The order of the low levels of BH₂⁵⁺ (isosceles triangle with apex angle 30°, R = 1 bohr)

Two electrons move in the continuum around fixed nuclei: H(1) and H(2) are each a distance R from B, at an angle of 30°, where R = 1. In atomic units Ĥ = h₁ + h₂ + 1/r₁₂, with h = −∇²/2 − 1/r_H(1) − 5/r_B − 1/r_H(2). Energies omit the nuclear repulsion, 1/0.5176 + 2·5/1 ≈ 11.932. The point group is C2v, with H(1) at (0, 0.26, −0.69), B at (0, 0, 0.28) and H(2) at (0, −0.26, −0.69). Levels are numbered 1¹A₁, 2¹A₁, … in each sector. How much of their order can be proved?

Bounds are rounded outwards (lower ones down, upper ones up). Gaps come from the printed numbers.

The states of h below −1.19 are counted by the eigenvalues above 1 of its Birman–Schwinger kernel. Expanding that in 1950 Sturmians, with a bound on the rest, shows that eigenvalue number 31 is at most 0.945, so there are only 30: 13×a₁ + 7×b₂ + 7×b₁ + 3×a₂. Gaussian orbitals |i⟩ approximate those, and 7×a₁ + 4×b₂ + 3×b₁ + a₂ more allow for correlation. Bounds on their residuals prove h ≥ Σ eᵢ|i⟩⟨i| − 1.19(1 − P), where P projects on all 45. These are the main ones used below, with their radius about the centre of charge, their mean inverse distance from each kind of centre (which shows where they sit) and their e:

orbital | √⟨r²⟩ | ⟨1/r_H(1)⟩ | ⟨1/r_B⟩ | e
1a₁ | 0.435 | 1.02 | 4.99 | −14.518
2a₁ | 0.862 | 1.88 | 1.34 | −6.296
1b₂ | 0.988 | 0.98 | 1.33 | −4.899
1b₁ | 0.995 | 0.91 | 1.34 | −4.820
3a₁ | 1.3 | 0.65 | 1.33 | −4.369
4a₁ | 1.4 | 1.04 | 0.95 | −3.080
2b₂ | 1.6 | 0.89 | 0.80 | −2.844
2b₁ | 1.6 | 0.79 | 0.76 | −2.743
5a₁ | 2.0 | 0.76 | 0.67 | −2.704

Without repulsion a configuration has its bare energy, the sum of its e. A state with an electron outside P is only known to lie above −14.518 − 1.19 = −15.708, a ceiling on every bound from these orbitals. Bazley's projection restores part of the repulsion: by Cauchy–Schwarz, 1/r₁₂ is at least the operator that is (Q r₁₂ Q)⁻¹ on a set Q of configurations and 0 elsewhere, so that replacement lowers every level. Here Q holds all 2025 products, and the true Ĥ in the same space gives upper bounds (26 s). Each gap is relative to the level's distance below the one-electron ion at −14.516.

level | leading configuration (uncertified) | its bare energy | lower | upper | gap
1¹A₁ | (1a₁)² 98% | −14.518 − 14.518 = −29.036 | −26.275 | −26.065 | 1.8%
1³A₁ | 1a₁ 2a₁ 99% | −14.518 − 6.296 = −20.814 | −19.738 | −19.726 | 0.23%
2¹A₁ | 1a₁ 2a₁ 97% | −14.518 − 6.296 = −20.814 | −19.585 | −19.541 | 0.88%
1³B₂ | 1a₁ 1b₂ 98% | −14.518 − 4.899 = −19.417 | −18.294 | −18.280 | 0.37%
1³B₁ | 1a₁ 1b₁ 97% | −14.518 − 4.820 = −19.338 | −18.212 | −18.195 | 0.46%
1¹B₂ | 1a₁ 1b₂ 96% | −14.518 − 4.899 = −19.417 | −18.186 | −18.153 | 0.91%
1¹B₁ | 1a₁ 1b₁ 95% | −14.518 − 4.820 = −19.338 | −18.104 | −18.065 | 1.1%
2³A₁ | 1a₁ 3a₁ 97% | −14.518 − 4.369 = −18.887 | −17.885 | −17.874 | 0.33%
3¹A₁ | 1a₁ 3a₁ 94% | −14.518 − 4.369 = −18.887 | −17.754 | −17.716 | 1.2%
3³A₁ | 1a₁ 4a₁ 90% | −14.518 − 3.080 = −17.598 | −16.816 | −16.798 | 0.79%
4¹A₁ | 1a₁ 4a₁ 91% | −14.518 − 3.080 = −17.598 | −16.757 | −16.723 | 1.5%
2³B₂ | 1a₁ 2b₂ 96% | −14.518 − 2.844 = −17.362 | −16.638 | −16.619 | 0.90%
4³A₁ | 1a₁ 5a₁ 91% | −14.518 − 2.704 = −17.222 | −16.623 | −16.609 | 0.67%
2¹B₂ | 1a₁ 2b₂ 94% | −14.518 − 2.844 = −17.362 | −16.621 | −16.596 | 1.2%
5¹A₁ | 1a₁ 5a₁ 94% | −14.518 − 2.704 = −17.222 | −16.608 | −16.589 | 0.92%
2³B₁ | 1a₁ 2b₁ 95% | −14.518 − 2.743 = −17.261 | −16.572 | −16.552 | 0.98%
2¹B₁ | 1a₁ 2b₁ 94% | −14.518 − 2.743 = −17.261 | −16.558 | −16.531 | 1.3%

The same calculation puts every other level at −16.394 or above, so exactly 9·1 + 8·3 = 33 states lie lower, counting each level's spin and spatial degeneracy. The proved order is 1¹A₁ < 1³A₁ < 2¹A₁ < 1³B₂ < 1³B₁ < 1¹B₂ < 1¹B₁ < 2³A₁ < 3¹A₁ < 3³A₁ < 4¹A₁ < {2³B₂, 4³A₁, 2¹B₂, 5¹A₁} < {2³B₁, 2¹B₁}, with chains of overlapping enclosures in braces. Within braces, 2³B₂ and 4³A₁ lie below 5¹A₁. Repulsion puts 1³B₁ below 1¹B₂, although 1a₁ 1b₁ starts 0.079 above 1a₁ 1b₂.

Separate Temple–Lehmann bounds with correlated Gaussians narrow 1¹A₁ to [−26.0744794, −26.0744585], 1³A₁ to [−19.727577, −19.727457] and 1³B₂ to [−18.281858, −18.281467].

Where one configuration makes up at least half of both a triplet and a singlet of the same symmetry, the best of these enclosures test Hund's rule. The means are those of the pure configuration in each spin:

configuration | levels | ⟨r₁₂⟩ | ⟨1/r₁₂⟩ | singlet − triplet | lower level
1a₁ 2a₁ | 1³A₁, 2¹A₁ | 1.04, 0.985 | 1.12, 1.34 | [0.142457, 0.186577] | triplet
1a₁ 1b₂ | 1³B₂, 1¹B₂ | 1.00, 0.944 | 1.19, 1.39 | [0.095467, 0.128858] | triplet
1a₁ 1b₁ | 1³B₁, 1¹B₁ | 1.00, 0.939 | 1.20, 1.40 | [0.091, 0.147] | triplet
1a₁ 3a₁ | 2³A₁, 3¹A₁ | 1.13, 1.09 | 1.06, 1.28 | [0.120, 0.169] | triplet
1a₁ 4a₁ | 3³A₁, 4¹A₁ | 1.48, 1.46 | 0.853, 0.949 | [0.041, 0.093] | triplet
1a₁ 2b₂ | 2³B₂, 2¹B₂ | 1.55, 1.54 | 0.776, 0.809 | [−0.002, 0.042] | undecided
1a₁ 5a₁ | 4³A₁, 5¹A₁ | 1.93, 1.93 | 0.624, 0.660 | [0.001, 0.034] | triplet
1a₁ 2b₁ | 2³B₁, 2¹B₁ | 1.62, 1.61 | 0.741, 0.770 | [−0.006, 0.041] | undecided